Density-matrix conditions for 2,1,3-benzothiadiazole in the extended Hubbard model

The molecule is C₆H₄N₂S, with the SMILES c1ccc2nsnc2c1. Its nine heavy atoms, numbered in that order, have one π orbital each, and the 10 bonds are 1–2–…–9, 1–9 and 4–8. The Hamiltonian is H = −t Σ hᵢⱼ + Σ εᵢnᵢ + U Σ nᵢ↑nᵢ↓ + V Σ (nᵢ − zᵢ)(nⱼ − zⱼ), where hᵢⱼ = Σσ (c†ᵢσ cⱼσ + h.c.) hops along a bond. Here t = 1, U = 4 and V = 1 on the bonds, so energies are in units of t. The site energy εᵢ is −0.5 on nitrogens 5 and 7, −3 on sulfur 6, and 0 elsewhere. The core charge zᵢ is 2 on atom 6, and 1 elsewhere.

We bound E₀, the lowest energy of this finite lattice model with 10 π electrons and any spin, by minimizing ⟨H⟩ under conditions that every two-electron density matrix obeys. The dual solutions are verified in interval arithmetic.

Bounds are rounded outwards (lower ones down, upper ones up). Gaps, gains and their percentages come from the printed numbers.

The Hückel levels are −3.714, −2.101, −1.326, −1.226, −0.566, 0.351, 1.190, 1.238 and 2.154, so 10 free electrons close a shell below a gap of 0.917. The best determinant found, which breaks spin symmetry with |n↑ − n↓| up to 0.63, gives E₀ ≤ −8.673 and a Lanczos vector of spin 0 over 15,876 determinants gives E₀ ≤ −9.670, a correlation energy of 0.997.

Averaged over spin rotations and the symmetry (1↔2, 3↔9, 4↔8, 5↔7), the one- and two-electron density matrices have 906 distinct entries, which fix ⟨H⟩ and are tied by ⟨Σnᵢ⟩ = 10 and ⟨c†c(Σnᵢ − 10)⟩ = 0. Condition D asks for ⟨A†A⟩ ≥ 0 for every combination A of products cc, which gives blocks of 45 singlet and 36 triplet pairs. Alone, it lets all 45 electron pairs take the ground state of two electrons with the one-body terms divided by 9, after the products of charges are expanded. That energy is at least −1.1466 for a singlet and −1.1338 for a triplet, so E₀ ≥ 12 + 45×(−1.1466) = −39.5970. This puts 5.89 electrons in one orbital.

Q does the same for c†c†, and G for c†c less a constant, with 81 charge and 81 spin operators. T1 and T2 ask for ⟨A†A + AA†⟩ ≥ 0 with A made of ccc or of c†cc, in which three-electron terms cancel. Here their terms lie on at most two atoms or on one of the 13 connected triples. Symmetry splits the blocks further.

conditions | largest block | seconds | E₀ ≥ | gap/correlation energy
DQ | 25 | 1.6 | −12.558 | 290%
DG | 41 | 3.7 | −10.178 | 51%
DQG | 41 | 4.3 | −9.957 | 29%
DQG + T1 | 49 | 5.4 | −9.885 | 22%
DQG + T2 terms within a bond | 41 | 4.5 | −9.957 | 29%
DQG + T2 terms on any two atoms | 113 | 6.9 | −9.886 | 22%
DQG + T1 + T2 | 152 | 13 | −9.798 | 13%

The optima found violate the missing conditions by these lowest eigenvalues, for A with a unit vector of coefficients over distinct products of spin orbitals.

optimum | Q (singlet, triplet) | G (charge, spin) | T1 (spin ½, 3/2) | T2 (spin ½, 3/2)
D | −3.7, −3.7 | −18, −24 | −3.8, −2.2 | −17, −17
DQ | imposed | −1.4, −0.39 | −0.33, −0.19 | −1.0, −0.20
DG | −0.095, −0.027 | imposed | −0.047, ≥ 0 | −0.096, −0.053
DQG | imposed | imposed | −0.013, −0.0024 | −0.017, −0.016
DQG + T1 | imposed | imposed | imposed | −0.013, −0.015

A most violated T2 operator at the DQG optimum has 19%, 65% and 16% of its weight on one, two and three atoms. Of the 0.159 that T1 and T2 gain together, T1 alone brings 45% and T2 within bonds 0%. Taking one block out of DQG lowers its unrounded bound by 2.510 for G's charge block, 0.266 for G's spin block, 0.161 for Q's singlets, 0.028 for D's singlets, 0.020 for Q's triplets and 0.002 for D's triplets. Some of the uncertified optimal moments compare with the symmetry-averaged trial state's as follows.

moment | DQ | DQG | all five | trial state
⟨n₁⟩ | 1.012 | 1.018 | 1.014 | 1.012
⟨n₃⟩ | 1.020 | 1.024 | 1.019 | 1.016
⟨n₄⟩ | 1.004 | 1.001 | 1.000 | 1.001
⟨n₅⟩ | 1.180 | 1.201 | 1.201 | 1.205
⟨n₆⟩ | 1.567 | 1.511 | 1.532 | 1.535
⟨n₁↑n₁↓⟩ | 0.084 | 0.141 | 0.146 | 0.148
⟨n₃↑n₃↓⟩ | 0.087 | 0.140 | 0.145 | 0.146
⟨n₄↑n₄↓⟩ | 0.093 | 0.153 | 0.167 | 0.173
⟨n₅↑n₅↓⟩ | 0.210 | 0.261 | 0.266 | 0.275
⟨n₆↑n₆↓⟩ | 0.574 | 0.535 | 0.559 | 0.564
⟨h₁₂⟩ | 0.667 | 1.021 | 0.996 | 0.970
⟨h₁₉⟩ | 0.726 | 1.251 | 1.283 | 1.324
⟨h₃₄⟩ | 0.610 | 0.934 | 0.920 | 0.879
⟨h₄₅⟩ | 0.675 | 1.082 | 1.103 | 1.123
⟨h₄₈⟩ | 0.612 | 0.918 | 0.955 | 0.972
⟨S₁·S₂⟩ | −0.208 | −0.257 | −0.227 | −0.209
⟨S₁·S₉⟩ | −0.232 | −0.356 | −0.361 | −0.375
⟨S₃·S₄⟩ | −0.171 | −0.214 | −0.184 | −0.160
⟨S₄·S₅⟩ | −0.168 | −0.241 | −0.237 | −0.236
natural occupation 4 | 1.525 | 1.853 | 1.858 | 1.867
natural occupation 5 | 1.492 | 1.754 | 1.747 | 1.778
natural occupation 6 | 0.535 | 0.272 | 0.268 | 0.225
natural occupation 7 | 0.474 | 0.150 | 0.143 | 0.136

As the electron number N varies, the first three rungs give these lower bounds.

N | best determinant | trial spin | E₀ ≤ | DQ | DG | DQG | last gap/correlation energy
8 | −10.498 | 0 | −11.437 | −14.633 | −12.117 | −12.008 | 61%
9 | −9.818 | 1/2 | −10.915 | −14.463 | −11.610 | −11.455 | 49%
10 | −8.673 | 0 | −9.670 | −12.558 | −10.178 | −9.957 | 29%
11 | −5.578 | 1/2 | −6.547 | −8.956 | −7.492 | −6.971 | 44%
12 | −1.998 | 0 | −2.849 | −4.565 | −3.835 | −3.125 | 32%